Seven pairs in 14 uncorrelated levels, with constant pairing

A grain has 14 twofold levels at ε₁, …, ε₁₄ = 0, 1.2, 2.5, 3, 3, 4.8, 6.1, 7.7, 8.7, 9.2, 11.6, 12.1, 12.7, 13. With b_i† creating a pair in level i and n_i = b_i†b_i = 0 or 1, H = Σ 2ε_i n_i − Σ G_ij b_i†b_j, where G_ij = 0.8 for all i and j. Bound the lowest energy E of 14 electrons that are all paired (3,432 states).

Bounds are rounded outwards (lower ones down, upper ones up). Gaps come from the printed numbers.

The best single filling of seven levels gives E ≤ 41.2 − 5.6 = 35.6. Second-order perturbation theory lowers that by 0.8²/3.2 + 0.8²/5.2 + 0.8²/5.8 + 0.8²/6.2 + … (49 terms) ≈ 2.450, to 33.150, which the bounds below show to be over E. ⟨H⟩ is linear in the positive matrix P_ij = ⟨b_i†b_j⟩ of trace 7, and a single pair's energies are ≥ −3.29, 1.19, 3.66, 5.40, …, so E ≥ 7·(−3.29) = −23.03. Yang's cap of 7·8/14 = 4 on P's eigenvalues gives E ≥ 4·(−3.29) + 3·1.19 ≥ −9.59.

Projected BCS gives E ≤ 28.019 and diagonalization gives E ≤ 27.896, a gain of 7.704 on the single filling, and gaps are shares of that. Minimizing ⟨H⟩ under more and more conditions that every state obeys (⪰ 0 marks a Gram matrix) gives lower bounds:
(1) P ⪰ 0, ⟨n_i⟩ ≤ 1 and Σ⟨n_i⟩ = 7 (105 moments, 40 ms): E ≥ −14.951, gap 556%. This optimum has |P(1,2)| = 1.00, above √((1 − ⟨n₁⟩)(1 − ⟨n₂⟩)) = √((1 − 1.00)(1 − 1.00)), which (2) forbids.
(2) Holes, ⟨b_i b_j†⟩ ⪰ 0 (105 moments, 50 ms): E ≥ 16.355, gap 150%.
(3) Positive density matrices for all 91 sets of two levels (196 moments, 0.3 s): E ≥ 16.355, no gain to these digits.
(4) ⟨n_i n_j⟩ ⪰ 0 and Σ_j ⟨n_i n_j⟩ = 7⟨n_i⟩ (196 moments, 0.3 s): E ≥ 27.494, gap 5.2%.
(5) The 28 matrices ⟨m b_i†b_j + (1 − m) b_j b_i†⟩ ⪰ 0, with m = n_k or 1 − n_k and i, j ≠ k (196 moments, 0.3 s): E ≥ 27.494, no gain to these digits.
(6) Both halves of (5) separately, with Σ_(k≠i,j) ⟨n_k b_i†b_j⟩ = 6 P_ij for i ≠ j (1,288 moments, 1 s): E ≥ 27.512, gap 5.0%.
At (5), dropping (2) gives 27.381, (3) gives 17.710 and (4) gives 23.462.

Some of the moments at some of these optima (uncertified), beside the trial states':
optimum | (1) | (2) | (4) | projected BCS | diagonalization
⟨n₁⟩ | 1.00 | 0.74 | 0.93 | 0.93 | 0.93
⟨n₄⟩ | 1.00 | 0.50 | 0.86 | 0.86 | 0.86
⟨n₅⟩ | 1.00 | 0.50 | 0.86 | 0.86 | 0.86
⟨n₆⟩ | 0.66 | 0.50 | 0.76 | 0.75 | 0.76
⟨n₇⟩ | 0.39 | 0.50 | 0.62 | 0.61 | 0.62
⟨n₈⟩ | 0.24 | 0.50 | 0.35 | 0.36 | 0.36
⟨n₉⟩ | 0.19 | 0.50 | 0.25 | 0.26 | 0.25
⟨n₁₀⟩ | 0.17 | 0.50 | 0.21 | 0.22 | 0.21
⟨n₁₁⟩ | 0.10 | 0.50 | 0.11 | 0.11 | 0.11
⟨n₁₄⟩ | 0.08 | 0.33 | 0.08 | 0.08 | 0.08
P(7,1) | 0.63 | 0.36 | 0.12 | 0.14 | 0.13
P(7,6) | 0.51 | 0.50 | 0.22 | 0.24 | 0.23
P(7,8) | 0.31 | 0.50 | 0.35 | 0.28 | 0.29
P(7,9) | 0.27 | 0.50 | 0.28 | 0.25 | 0.26
P(7,14) | 0.18 | 0.40 | 0.13 | 0.15 | 0.15
P's top eigenvalue | 7.00 | 6.29 | 2.50 | 2.49 | 2.47

So E is 27.512 to 27.896, with the lower bound from step (6), whose own certificate isn't printed. Other sectors are bounded by separate runs of step (6) and of the trial states. With levels 7 and 8 blocked by single electrons (energy 6.1 + 7.7) and six pairs in the rest, the total is 34.905 to 35.061. Breaking that pair changes the energy by 7.009 to 7.549, against 1.6 without interaction. With levels 6 and 8 blocked by single electrons (energy 4.8 + 7.7) and six pairs in the rest, the total is 35.738 to 35.931. Breaking that pair changes the energy by 7.842 to 8.419, against 2.9 without interaction.